SU(3) electrons at fillings 1/3, 3/5 and 7/3 of the lowest Landau level, in an inversion layer

Electrons with three degenerate flavours on the infinite plane are confined to the lowest Landau level, with ν particles per flux quantum. Lengths are in magnetic lengths ℓ, and energies in e²/ℓ. The Coulomb law is averaged over a frozen Fang–Howard profile of density ∝ z² exp(−z). The pair potential v(r) has the transform v̂(k) = (2π/k)(8 + 9k + 3k²)/(8(1 + k)³). We bound ε, the least interaction energy per particle less the uniform mean field, over all flavour states, in this projected model.

Bounds are rounded outwards: lower ones and their terms down, and upper ones (the trial states' energies) up. Gaps and percentages come from the printed numbers.

The guiding centres Rⱼ have a structure factor s = ⟨|Σⱼ exp(ik·Rⱼ)|²⟩/N ≥ 0, averaged over angles and without the mean density's peak. Write x = k² and [f] = ∫s f exp(−x/2) dx. A particle has on average aₘ = 2ν − 2(−1)ᵐ + [Lₘ] ≥ 0 partners of relative angular momentum m, with Laguerre's Lₘ(x). Swapping a pair's flavours gives −(−1)ᵐ, so the SU(3) generators' structure factor, also nonnegative, has moments [Lₘ]′ = 16/3 − (4/3)aₘ for even m and −16/3 + (2/3)aₘ for odd m. Pairs of holes can't be negative in number either, so aₘ ≥ 16 − 24/ν for odd m and 8 − 12/ν for even m. With U = v̂/(4π), ε = ε₀ + [U]/2, where ε₀ = −½∫U exp(−x/2) dx = −0.28816, rounded down. Since s ≥ 0, any W ≤ U has [W] ≤ [U], and any Y ≥ 0 has [Y] ≥ 0. A certificate is a W whose moment the constraints bound from below. Interval arithmetic proves each inequality for all x > 0.

ν = 1/3.
W = (2807/30000)L₀ + 0.018L₁ = 3347/30000 − 0.018x ≤ U
Y = 0.0001L₀ ≥ 0

x | 0.5 | 1 | 2 | 3 | 4 | 7 | 10 | 15
U | 0.2819 | 0.1562 | 0.0839 | 0.0577 | 0.0440 | 0.0257 | 0.0182 | 0.0123
W | 0.1026 | 0.0936 | 0.0756 | 0.0576 | 0.0396 | −0.0144 | −0.0684 | −0.1584
Y | 0.0001 | 0.0001 | 0.0001 | 0.0001 | 0.0001 | 0.0001 | 0.0001 | 0.0001

So [W] − [Y]′ = 0.1506 − (3347/15000)ν + 0.0937a₀ + 0.018a₁, and ε ≥ −0.28816 + 0.03811 = −0.25005.

ν = 3/5.
W = 0.063L₀ + 0.007L₁ = 0.07 − 0.007x ≤ U

x | 0.5 | 1 | 2 | 5 | 7 | 10 | 15
U | 0.2819 | 0.1562 | 0.0839 | 0.0356 | 0.0257 | 0.0182 | 0.0123
W | 0.0665 | 0.0630 | 0.0560 | 0.0350 | 0.0210 | 0 | −0.0350

So [W] = 0.112 − 0.14ν + 0.063a₀ + 0.007a₁, and ε ≥ −0.28816 + 0.01400 = −0.27416.

ν = 7/3.
W = 0.0537L₀ + 0.0048L₁ = 0.0585 − 0.0048x ≤ U

x | 0.5 | 1 | 2 | 4 | 6 | 10 | 15
U | 0.2819 | 0.1562 | 0.0839 | 0.0440 | 0.0299 | 0.0182 | 0.0123
W | 0.0561 | 0.0537 | 0.0489 | 0.0393 | 0.0297 | 0.0105 | −0.0135

So [W] ≥ 0.00565 + 0.0537(a₀ − 20/7) + 0.0048(a₁ − 40/7), and ε ≥ −0.28816 + 0.00282 = −0.28534.

Upper bounds come from Hartree–Fock states with full flavours and one partly filled. Uniform occupation f of a flavour gives its particles fε₀.

State | ν = 1/3 | ν = 3/5 | ν = 7/3
uniform occupation | −0.0960 | −0.1728 | −0.2607
stripes | −0.2083 (period 4.6) | −0.2417 (period 4.4) | −0.2767 (period 4.6)
triangular Wigner crystal | −0.2250 | −0.2499 (of holes) | −0.2791
triangular crystal of 2-particle bubbles | −0.2088 | −0.2438 (of holes) | −0.2768

Optimized lower bounds follow, first from the pair constraints up to a given m, and last with one group of them left out.

Constraints | ν = 1/3 | ν = 3/5 | ν = 7/3 | Time
s ≥ 0 alone | −0.2882 | −0.2882 | −0.2882 | –
m ≤ 1 | −0.2498 | −0.2740 | −0.2854 | 0.05 s
m ≤ 3 | −0.2454 | −0.2740 | −0.2854 | 0.07 s
m ≤ 5 | −0.2454 | −0.2739 | −0.2853 | 0.08 s
m ≤ 7 | −0.2454 | −0.2737 | −0.2853 | 0.1 s
m ≤ 11 | −0.2453 | −0.2737 | −0.2853 | 0.2 s
m ≤ 15 | −0.2452 | −0.2737 | −0.2853 | 0.2 s
m ≤ 19 | −0.2452 | −0.2737 | −0.2853 | 0.3 s
m ≤ 19 without aₘ ≥ 0 | −0.2882 | −0.2882 | −0.2853 | –
m ≤ 19 without the flavour channel | −0.2452 | −0.2737 | −0.2853 | –
m ≤ 19 without hole pairs | – | – | −0.2882 | –

With gaps relative to the best trial energy:
At ν = 1/3, −0.2452 ≤ ε ≤ −0.2250 (9.0%); at maximal polarization, the pair constraints of the one partly filled flavour give ε ≥ −0.2447.
At ν = 3/5, −0.2737 ≤ ε ≤ −0.2499 (9.5%); at maximal polarization, the pair constraints of the one partly filled flavour give ε ≥ −0.2655.
At ν = 7/3, −0.2853 ≤ ε ≤ −0.2791 (2.2%); at maximal polarization, the pair constraints of the one partly filled flavour give ε ≥ −0.2820.

The first amplitudes at the relaxations' optima are uncertified, and 0 means under 0.0005.

m | 0 | 1 | 2 | 3 | 4 | 5 | 6 | 7
pseudopotential Vₘ | 0.474 | 0.334 | 0.274 | 0.239 | 0.215 | 0.197 | 0.183 | 0.172
ν = 1/3: aₘ with pair constraints | 0 | 0 | 0 | 0 | 0.49 | 5.36 | 0.12 | 0
in the best trial state | 0 | 0.28 | 0 | 1.40 | 0 | 2.08 | 0 | 1.52
ν = 3/5: aₘ with pair constraints | 0 | 0 | 2.41 | 3.68 | 0 | 0 | 0 | 0
in the best trial state | 0 | 1.72 | 0 | 2.67 | 0 | 2.74 | 0 | 2.19
ν = 7/3: aₘ with pair constraints | 2.86 | 5.71 | 4.17 | 6.05 | 2.86 | 5.71 | 2.86 | 6.67